Moment hierarchy for the spin-1/2 Heisenberg model on the Cairo pentagonal lattice with centred pentagons, J = (1, 1, 1, 1, 1)

Spins 1/2 sit on the infinite Cairo pentagonal lattice with centred pentagons. Its 2D cell has ten sites (A1, A2, B1 to B4, C1 to C4), and B3(0,−1) is B3 shifted by (0,−1) cells. Each cell's 30 bonds form five symmetry classes:
class 1, J₁ = 1: A1–B1, A1–B2, A1–B3(0,−1), A1–B4, A2–B1(1,1), A2–B2(1,0), A2–B3, A2–B4 (making a connected net)
class 2, J₂ = 1: B1–B4(−1,0), B2–B3 (making dimers)
class 3, J₃ = 1: A1–C1, A1–C2, A1–C3, A1–C4, A2–C1, A2–C2(0,1), A2–C3(1,1), A2–C4(1,0) (spokes, making a connected net)
class 4, J₄ = 1: B1–C3, B2–C4, B3–C2(0,1), B4–C1 (spokes, making dimers)
class 5, J₅ = 1: B1–C2(−1,0), B1–C4, B2–C1, B2–C3(0,1), B3–C1, B3–C3(0,1), B4–C2, B4–C4(1,0) (spokes, making squares)
H = Σ J Sᵢ·Sⱼ counts each bond once, with ħ = 1. Bound the ground-state energy per site, e.

Bounds and proved ranges are rounded outwards (lower ends down, upper ends up), and a tiny safety margin can shift even round values. Gaps and percentages come from the printed numbers.

Let c₁, c₂, c₃, c₄, c₅ be the means of ⟨S·S⟩ over each class. Then e = 0.8 c₁ + 0.2 c₂ + 0.8 c₃ + 0.4 c₄ + 0.8 c₅. Adding angular momenta shows c₁ + c₃ + c₅ ≥ −3/4 on a triangle (A1, B2, C1), c₂ + 2c₅ ≥ −3/4 on a triangle (B1, C4, B4(−1,0)) and c₁ + c₃ + c₄ ≥ −3/4 on a triangle (A1, B1, C3). Multiplying by 0.4, 0.2 and 0.4 and summing gives e ≥ −0.7500.

Any state bounds e from above. These repeat a unit along the given cell vectors, perhaps with commuting or disjoint gates on top, so that interval arithmetic can evaluate them on the infinite lattice.
optimized unit | repeated by | e ≤
20 unentangled spins | (1,1) (1,−1) | −0.3352
20 spins with 60 commuting gates exp(−iθSᶻSᶻ), one a bond, in local axes | (1,1) (1,−1) | −0.4643
one 16-site and one 4-site cluster | (1,1) (1,−1) | −0.4740
one 15-site and one 5-site cluster joined by four 4-site gates | (1,0) (0,2) | −0.4930

The matrix ⟨P†Q⟩ over any list of operators is positive semidefinite in every state. A ground state averaged over symmetries keeps its energy, so entries can be equated under translations and 8 point operations, and many vanish or coincide by spin symmetries and time reversal. Optimizing over the remaining entries, or moments, is a semidefinite program, whose dual certificate is verified in interval arithmetic. Lists are centred on A1, B1 and C1, with 1 included, and reach is the sum of an operator's sites' distances from the centre, in bonds. For example, with A1, B1, C1 as sites 0 to 2, the matrix's real part, summed over components, includes
P \ Q | S₀ | S₁ | S₂ | iS₀×S₁ | iS₀×S₂
S₀ | 3/4 | c₁ | c₃ | −c₁ | −c₃
S₁ | c₁ | 3/4 | ⟨S₁·S₂⟩ | c₁ | 0
S₂ | c₃ | ⟨S₁·S₂⟩ | 3/4 | 0 | c₃
iS₀×S₁ | −c₁ | c₁ | 0 | 3/8 − (1/2)c₁ | (1/2)⟨S₁·S₂⟩
iS₀×S₂ | −c₃ | 0 | c₃ | (1/2)⟨S₁·S₂⟩ | 3/8 − (1/2)c₃

rung | operators added (how many at each centre) | moments | e ≥ | relative gap to −0.4930 | uncertified c₁, c₂, c₃, c₄, c₅ | seconds
1 | Sᵢ to reach 1 (9+7+6) | 16 | −1.0214 | 107% | −0.19, −0.19, −0.41, −0.41, −0.41 | <0.1
2 | Sᵢ to reach 2 (21+20+20) | 50 | −1.0214 | 107% | −0.19, −0.19, −0.41, −0.41, −0.41 | <0.1
3 | Sᵢ·Sⱼ on bonds to reach 2 (16+12+10) | 89 | −0.7501 | 52% | −0.25, −0.25, −0.25, −0.25, −0.25 | <0.1
4 | Sᵢ×Sⱼ on bonds to reach 3 (36+31+29) | 414 | −0.6221 | 26% | −0.15, −0.17, −0.20, −0.26, −0.25 | 0.1
5 | rank-2 SᵢSⱼ on bonds to reach 2 (16+12+10) | 414 | −0.6221 | 26% | −0.15, −0.17, −0.20, −0.26, −0.25 | 0.2
6 | products of spins two steps apart to reach 2 (96+66+57) | 1194 | −0.6087 | 23% | −0.13, −0.12, −0.20, −0.27, −0.26 | 1
7 | three-spin products to reach 2 (112+60+40) | 1194 | −0.5969 | 21% | −0.14, −0.10, −0.19, −0.27, −0.26 | 2
8 | Sᵢ·Sⱼ on bonds to reach 4 (48+44+43); rank-2 SᵢSⱼ on bonds to reach 3 (36+31+29); products of spins two steps apart to reach 3 (168+144+141); three-spin products to reach 3 (224+160+136) | 4476 | −0.5830 | 18% | −0.14, −0.10, −0.18, −0.26, −0.26 | 29
Rank 2 is the symmetric traceless part of the tensor product, and pairs two steps apart get all three products. Three-spin products live on connected triples, as Sᵢ(Sⱼ·Sₖ) and Sᵢ·(Sⱼ×Sₖ). The levels of a four-arm star require 4c₃ ≥ −1.5, but rungs 1 and 2 have −1.64 and −1.64. Rung 3 has −1.00.

Starting from rung 7's −0.5969, each group of operators is either dropped or extended by one shell, and the extensions' gains were used to choose rung 8:
operators | e ≥ if dropped | next reach (how many) | moments | e ≥ if extended
Sᵢ | −0.6113 | 3 (41+39+40) | 1866 | −0.5953
Sᵢ·Sⱼ on bonds | −0.5969 | 3 (36+31+29) | 1462 | −0.5964
Sᵢ×Sⱼ on bonds | −0.6127 | 4 (48+44+43) | 1668 | −0.5960
rank-2 SᵢSⱼ on bonds | −0.5969 | 3 (36+31+29) | 1462 | −0.5969
products of spins two steps apart | −0.6058 | 3 (168+144+141) | 2538 | −0.5937
three-spin products | −0.6087 | 3 (224+160+136) | 2772 | −0.5876
Dropping Sᵢ×Sⱼ on bonds costs most, 0.0158 or 15% of that rung's gap. Of the extensions that were run, that of three-spin products gains most, 0.0093 or 9.0% of that rung's gap. Adding Sᵢ·Sⱼ on bonds gained 0.2713 at first, but none of that is lost by dropping them now.

Rung 8 raises the −0.7500 worked out above to −0.5830, with a separate certificate that isn't printed. So −0.5830 ≤ e ≤ −0.4930, which is 0.1578 to 0.2478 below the unentangled state's −0.3352. Diagonalizing 20 sites with periods (1,1) (1,−1) gives an uncertified −0.5397. Minimizing and maximizing a mean under rung 7 and e ≤ −0.4930 bounds it too.
symmetry-averaged mean | rung 8, uncertified | best trial state | proved range
c₁ | −0.136 | −0.081 | −0.351 to 0.157
c₂ | −0.100 | −0.119 | ≥ −0.713
c₃ | −0.183 | −0.192 | not run
c₄ | −0.258 | −0.216 | not run
c₅ | −0.256 | −0.205 | −0.450 to 0.022
S·S on A1–B3 (2 steps) | 0.102 | not run | −0.258 to 0.230
S·S on A1–C1(0,−1) (2 steps) | −0.001 | not run | −0.339 to 0.227
S·S on A1–C1(−1,0) (3 steps) | −0.156 | not run | ≥ −0.446
S·S on A1–B1(0,1) (3 steps) | −0.037 | not run | not run
S·S on A1–B1(0,−1) (4 steps) | 0.324 | not run | not run

At other values of J₂, rung 7 and a state with commuting gates, its repeating unit and angles chosen afresh for each row, give these bounds, beside some of the rung's uncertified means:
J₂ | e ≥ | e ≤ | relative gap | c₂ | S·S on A1–B3
0.25 | −0.5981 | −0.4883 | 22% | 0.10 | 0.05
0.5 | −0.5944 | −0.4779 | 24% | 0.04 | 0.08
0.75 | −0.5939 | −0.4663 | 27% | −0.02 | 0.10
1.25 | −0.6038 | −0.4757 | 27% | −0.18 | 0.11
1.5 | −0.6155 | −0.5101 | 21% | −0.29 | 0.11
2 | −0.6559 | −0.5839 | 12% | −0.51 | 0.10